Bounds on the barrier to linearity of triplet PH₂⁺

PH₂⁺ lies in the yz plane, with z pointing from P along the bisector of its two equal bonds. The geometries, and the symmetries whose lowest states are wanted, are (each labelled in its own group):
∠HPH | P–H | state | configuration
123° | 1.43 Å | ³B₁ in C₂v | 4a₁² 2b₂² 5a₁¹ 2b₁¹
160° | 1.42 Å | ³B₁ in C₂v | 4a₁² 2b₂² 5a₁¹ 2b₁¹
180° | 1.42 Å | ³B₂g in D₂h | 3ag² 2b₂u² 2b₁u¹ 2b₃u¹

At each geometry Ĥ is the Coulomb Hamiltonian of 6 electrons (10 more are frozen) in 6 orbitals: the highest occupied orbitals of restricted Hartree–Fock in cc-pVTZ, and the virtual combinations that complete the STO-3G space by largest overlap. Its rounded integrals define a finite-basis problem, not the continuum one. Bound the energy differences, in mEh, from k Lanczos steps on each Hartree–Fock (HF) determinant. Bounds are rounded outwards. Widths are taken from the printed bounds; other table entries, intermediate steps and diagnostics use unrounded values.

As exceptions, Ritz differences, bounds on differences and percentages based on them come from bounds that are already rounded. The percentage after “at least” is rounded down.

Count each spectrum from its own HF energy (−341.540 Eh at 123°), so that the first Lanczos element is a₁ = 0. Later diagonal elements are a_k, and off-diagonal ones b_k. β is the second level rounded down, proved by an untimed Cholesky factorization of the whole matrix with its lowest state lifted. Percentages are the largest uncertified weights of excitations.
∠HPH | HF energy | states | second level | β | largest part of b₁² | b₁ | a₂ | b₂
123° | 0 | 51 | 43% 4a₁ → 5a₁ | 352 | 22% 4a₁ 2b₂ → 6a₁ 3b₂ | 199.14 | 1316.30 | 386.52
160° | 27.31629 | 51 | 85% 5a₁ → 6a₁ | 213 | 26% 4a₁ 2b₂ → 6a₁ 3b₂ | 205.65 | 1290.12 | 471.53
180° | 47.2198 | 27 | 69% 3ag → 4ag | 528 | 29% 3ag 2b₂u → 4ag 3b₂u | 214.47 | 1223.03 | 527.85

The lowest Ritz value U is an upper bound, and Temple's U − σ²/(β − U) a lower one. Lehmann's, the best from the same moments, is the lowest level after adding the diagonal element that makes β an eigenvalue. Take k = 2. At 123°, U = 1316.30/2 − √(1316.30²/4 + 199.14²) ≈ −29.47, with the residual σ = 386.52×29.47/√(199.14² + 29.47²) = 56.58, so Temple gives −29.47 − 56.58²/381.47 ≈ −37.9. Lehmann's extra element is 352 + 386.52²/(1316.30 − 352 + 199.14²/352) = 490.7, which gives −37.1. At 180°, U = 1223.03/2 − √(1223.03²/4 + 214.47²) ≈ −36.52, with the residual σ = 527.85×36.52/√(214.47² + 36.52²) = 88.61, so Temple gives −36.52 − 88.61²/564.52 ≈ −50.5. Lehmann's extra element is 528 + 527.85²/(1223.03 − 528 + 214.47²/528) = 884.2, which gives −47.4.

To enclose the difference between 180° and 123° (uncertified, 35.55), start from that of the HF energies, add a bound on the first one's correlation energy, and subtract the opposite bound on the second's. The correlation energies shown use Lehmann's bound:
k | ms | correlation, 123° | correlation, 180° | Ritz difference (no bound) | Temple | Lehmann | width/difference
1 | 0.4 | [−112.7, 0] | [−87.2, 0] | 47.2 | [−40.0, 160.0] | [−40.0, 160.0] | 5.6
2 | 0.6 | [−37.1, −29.4] | [−47.4, −36.5] | 40.1 | [26.1, 48.7] | [29.2, 47.9] | 0.53
3 | 0.7 | [−32.7, −31.3] | [−44.4, −42.1] | 36.42 | [32.3, 38.2] | [34.1, 37.9] | 0.11
4 | 0.9 | [−32.02, −31.77] | [−43.67, −43.34] | 35.65 | [35.17, 35.99] | [35.31, 35.90] | 0.017
6 | 1 | [−31.881, −31.873] | [−43.549, −43.541] | 35.55 | [35.539, 35.562] | [35.543, 35.560] | 0.00048

Against the uncertified −31.877 and −43.547, the printed upper bounds at k = 4 are off by 0.107 and 0.207, which cancel to 0.1 in their difference. In the enclosure they add, along with Lehmann's 0.143 and 0.123, to 0.58 before its own rounding. The first row to prove that 180° lies above 123° is k = 2. Correlation within this space lowers the difference by at least 24%.

∠HPH | largest weights (uncertified) | correlation, k = 6 | above 123° | kJ/mol | CCSD(T), kJ/mol
123° | 97% ROHF | [−31.881, −31.873] | 0 | 0 | 0
160° | 96% ROHF | [−36.445, −36.387] | [22.744, 22.811] | [59.71, 59.90] | 52.2
180° | 95% ROHF and 1.8% 3ag → 4ag | [−43.549, −43.541] | [35.543, 35.560] | [93.31, 93.37] | 79.1

No other symmetry of the same spin in this space falls below these bounds. So in this model any path from 123° through the 180° geometry climbs at least 93.31 kJ/mol; other paths are not bounded. The last column, uncertified, correlates the valence electrons in all of cc-pVTZ. It puts 180° 15% below the middle of its interval, an effect of the small space that the bounds do not cover.